Bound states of a network with twelve attractive vertices and one lead

The wires are BE, CM, DF, EG, FH, GI, IL, JK of length 1; AB, BC, BD, IJ, JM of length 2. A half-infinite lead starts at H. A continuous ψ has the energy ∫ψ′² + Σαψ(vertex)², with α = −1 at B, C, D, E, F, G, H, I, J, K, L and M; α = 0 at A. Count the levels λ = −κ² below the continuum, and bound them.

Bounds on λ and κ are rounded outwards (lower ones down, upper ones up), and for the supersolution κ coth κℓ is rounded down and κ/sinh κℓ up. Percentages and factors come from the printed bounds, and are rounded up.

For given vertex values, named after the vertices, the least energy is approached with ψ linear on the wires and nearly constant on the leads:

A²/2 + 3B²/2 + C²/2 + D²/2 + E² + F² + G² + 3I²/2 + J² + M²/2 − AB − BC − BD − 2BE − 2CM − 2DF − 2EG − 2FH − 2GI − IJ − 2IL − 2JK − JM
= (1/2)(A − B)² + (1/2)(C − B − 2M)² + (1/2)(D − B − 2F)² + (E − B − G)² − (F + B + H)² + (H + B)² − (B + G + M)² + (G − I + M)² − (3/2)(M − 2I/3 + J/3)² + (7/6)(I − 5J/7 − 6L/7)² − (6/7)(L + 5J/6)² + (7/6)(J − 6K/7)² − (6/7)K².

With five negative squares, there are exactly five negative levels.

Cutting every wire at its midpoint lowers all levels, and forcing ψ = 0 at a vertex's neighbours raises the lowest. Either way, each attractive vertex is left at the centre of a star, whose κ solves one equation.

vertex | cut star | pinned star
B | κ[tanh(κ/2) + 3 tanh(κ)] = 1, κ ≤ 0.559 | unbound: Σ1/ℓ = 5/2 ≥ 1
C, D, M | κ[tanh(κ/2) + tanh(κ)] = 1, κ ≤ 0.888 | unbound: Σ1/ℓ = 3/2 ≥ 1
E, F, G | κ[2 tanh(κ/2)] = 1, κ ≤ 1.044 | unbound: Σ1/ℓ = 2 ≥ 1
H | κ[1 + tanh(κ/2)] = 1, κ ≤ 0.739 | unbound: Σ1/ℓ = 1 ≥ 1
I | κ[2 tanh(κ/2) + tanh(κ)] = 1, κ ≤ 0.745 | unbound: Σ1/ℓ = 5/2 ≥ 1
J | κ[tanh(κ/2) + 2 tanh(κ)] = 1, κ ≤ 0.67 | unbound: Σ1/ℓ = 2 ≥ 1
K, L | κ[tanh(κ/2)] = 1, κ ≤ 1.544 | unbound: Σ1/ℓ = 1 ≥ 1

So λ₁ ≥ −2.39. No pinned star binds, though the network does.

For given vertex values, the least energy plus κ²∫ψ² is a quadratic form. Its matrix Q has the diagonal α + κ×(leads) + Σκ coth κℓ and the off-diagonals −κ/sinh κℓ. At κ = 1.06, (κ coth κℓ, κ/sinh κℓ) is (1.349, 0.835) for ℓ = 1; (1.090, 0.259) for ℓ = 2. Rounded down and applied to (1, 3, 4, 2, 10, 2, 16, 2, 22, 14, 34, 53, 5), Q gives

A: 1.090×1 − 0.259×3 = 0.313
B: 3.619×3 − 0.259×(1 + 4 + 2) − 0.835×10 = 0.694
C: 1.439×4 − 0.259×3 − 0.835×5 = 0.804
D: 1.439×2 − 0.259×3 − 0.835×2 = 0.431
E: 1.698×10 − 0.835×(3 + 16) = 1.115
F: 1.698×2 − 0.835×(2 + 2) = 0.056
G: 1.698×16 − 0.835×(10 + 22) = 0.448
H: 1.409×2 − 0.835×2 = 1.148
I: 2.788×22 − 0.835×(16 + 53) − 0.259×14 = 0.095
J: 2.529×14 − 0.259×(22 + 5) − 0.835×34 = 0.023
K: 0.349×34 − 0.835×14 = 0.176
L: 0.349×53 − 0.835×22 = 0.127
M: 1.439×5 − 0.835×4 − 0.259×14 = 0.229

Such a positive vector with no negative row (a supersolution) makes Q positive semidefinite, so λ₁ ≥ −1.1236. In general Q has one negative pivot for each level below −κ². Take the pivots from A to M.

At κ = 1.053 they are 1.08, 3.54, 1.41, 1.41, 1.49, 1.19, 1.22, 0.811, 2.20, 2.48, 0.063, 0.0052, 0.024, and at 1.052 the negative one is M's −0.44, so −1.1089 ≤ λ₁ ≤ −1.1067.
At κ = 0.983 they are 1.02, 3.29, 1.30, 1.30, 1.38, 1.04, 1.07, 0.583, 1.95, 2.31, −0.014, 0.069, 0.067, and at 0.982 the negative ones are K's −0.015 and M's −0.028, so −0.9663 ≤ λ₂ ≤ −0.9643.
At κ = 0.851 they are 0.910, 2.85, 1.10, 1.10, 1.16, 0.739, 0.777, 0.0045, −0.361, 2.34, −0.108, 2.99, 0.274, and at 0.85 the negative ones are H's −0.0013, K's −0.16 and M's −0.21, so −0.7243 ≤ λ₃ ≤ −0.7225.
At κ = 0.706 they are 0.795, 2.38, 0.900, 0.896, 0.917, 0.348, 0.326, −2.09, 0.160, 0.917, −0.765, −4.12, 0.0021, and at 0.705 the negative ones are H's −2.1, K's −0.87, L's −4.5 and M's −0.0018, so −0.4985 ≤ λ₄ ≤ −0.4970.
At κ = 0.502 they are 0.658, 1.78, 0.639, 0.623, 0.454, −0.679, 0.234, −4.40, 3.55, 1.35, −0.600, −0.175, 0.0058, and at 0.501 the negative ones are F's −0.69, H's −4.5, K's −0.60, L's −0.18 and M's −0.0044, so −0.2521 ≤ λ₅ ≤ −0.2510.

Against those upper bounds, κ² of the deepest cut stars overstates the binding energies by at most a factor of 2.2, a factor of 2.5, 51%, a factor of 2.2 and a factor of 4.4, and the supersolution, with κ set just above the numerical ground state's, overstates the first by at most 1.6%.

With R the inverse of the zero-energy form's matrix, changing one α by −1/Rᵥᵥ makes that form singular, and a level passes through zero.

vertex | α | Rᵥᵥ | the count becomes
A | 0 | 2 | 6 for α < −1/2
B | −1 | 0 | 5 for every α
C | −1 | −2/3 | 4 for α ≥ 1/2
D | −1 | 2 | 6 for α < −3/2
E | −1 | −2/3 | 4 for α ≥ 1/2
F | −1 | 0 | 5 for every α
G | −1 | 1/3 | 6 for α < −4
H | −1 | 1 | 6 for α < −2
I | −1 | 0 | 5 for every α
J | −1 | 0 | 5 for every α
K | −1 | −7/6 | 4 for α ≥ −1/7 ≈ −0.143
L | −1 | −7/6 | 4 for α ≥ −1/7 ≈ −0.143
M | −1 | −2/3 | 4 for α ≥ 1/2